A one-dimensional complex ABC with contact forces

The real line holds one particle A of mass 3 and charge −1, one particle B of mass 1 and charge −1 and one particle C of mass 3 and charge 2. H = Σpᵢ²/2mᵢ + Σgᵢⱼδ(xᵢ − xⱼ) over three pairs (ħ = 1), with the charges' products g(AB) = 1, g(AC) = −2 and g(BC) = −2. Is ABC stable, and where is the bottom E of its spectrum?

Decimal bounds, including those on the margin of stability, are rounded outwards (lower ones down, upper ones up). Percentages come from the printed bounds.

A pair of reduced mass μ has the cusp exp(−κ|x|), with κ = −μg: κ(AB) = −1 × 3/4 = −3/4, κ(AC) = 2 × 3/2 = 3 and κ(BC) = 2 × 3/4 = 3/2. So AC is bound at −½ × 3 × 2 = −3 and BC is bound at −½ × 3/2 × 2 = −3/2.

Hall–Post: the internal kinetic energy is the sum of the pairs' relative ones with weights (mᵢ + mⱼ)/7, and each weight divides that pair's energy. Dropping the AB repulsion leaves E ≥ −3/(6/7) − (3/2)/(4/7) = −49/8 = −6.1250.

Barta: E is at least the least Hψ/ψ of any positive ψ. The product ψ of the three cusps cancels every δ, and decays in each gap at the rate a = Σκ of the pairs spanning it. With vᵢ = −∂ᵢ ln ψ/mᵢ, the three orderings up to reflection have
ordering | a | v | Hψ/ψ = −Σ½mv² | probability
ABC | 9/4, 9/2 | −3/4, −9/4, 3/2 | −27/32 − 81/32 − 27/8 = −27/4 | 1/10
ACB | 9/4, 3/4 | −3/4, 1/2, 3/4 | −27/32 − 3/8 − 9/32 = −3/2 | 3/5
BAC | 3/4, 9/2 | −3/4, −5/4, 3/2 | −9/32 − 75/32 − 27/8 = −6 | 3/10
The least value, in ABC, proves E ≥ −27/4 = −6.7500. The probabilities go as 1/Πa, and averaging gives E ≤ −27/8 = −3.3750.

The v need not be a gradient. Squaring ∂ᵢ + mᵢvᵢ proves E ≥ −max Σ½mv² whenever the separation speeds of two neighbours, before and after their exchange, add up to at least −2g: −2 for AB, 4 for AC and 4 for BC. The optimum rounds to this, with v reversed and negated in mirror images.
ordering | v | Σ½mv²
ABC | −0.39, −1.99, 1.06 | 3.8936
ACB | −1.16, 0.63, 1.58 | 3.86195
BAC | −0.6, −1, 1.21 | 3.87615
In ACB, for instance, AC has 1.79 + 2.21 = 4 with CAB and CB has 0.95 + 3.05 = 4 with ABC. Hence E ≥ −3.8936.

For an upper bound, let the rate in a gap depend freely on the two groups that it separates: a = 2.8 for A–BC, 1.1 for B–AC and 4.1 for C–AB.
ordering | probability | v | Σ½mv² | contacts Σga
ABC | 0.1375 | −14/15, −1.3, 41/30 | 4.953 | 2.8 − 8.2 = −5.4
ACB | 0.5125 | −14/15, 17/30, 1.1 | 2.393 | −5.6 − 2.2 = −7.8
BAC | 0.3500 | −1.1, −1, 41/30 | 4.907 | 1.1 − 8.2 = −7.1
The unrounded entries give E ≤ −3.6000, and sums of 3, 8 and 24 such functions give −3.6396, −3.6796 and −3.6867 (0.72 s).

Against E ≤ −3.6867, relative gaps are 66% for Hall–Post, 83% for Barta and 5.1% for the unrounded v, whose bound is −3.8739 (9 ms). Dropping the AB repulsion lowers that to −4.635. Uncertified, the optimum's multipliers (and the trial state) give probability 0.406 (0.478) to ACB, 0.390 (0.377) to BAC and 0.204 (0.145) to ABC, while ⟨δ⟩ is 0.47 (0.68) for AB, 2.82 (2.87) for AC and 1.29 (1.15) for BC.

Thresholds are −3 for B + AC, −3/2 for A + BC and 0 for C + AB. So ABC is stable, by at least 0.6867 and at most 0.8739, against B + AC.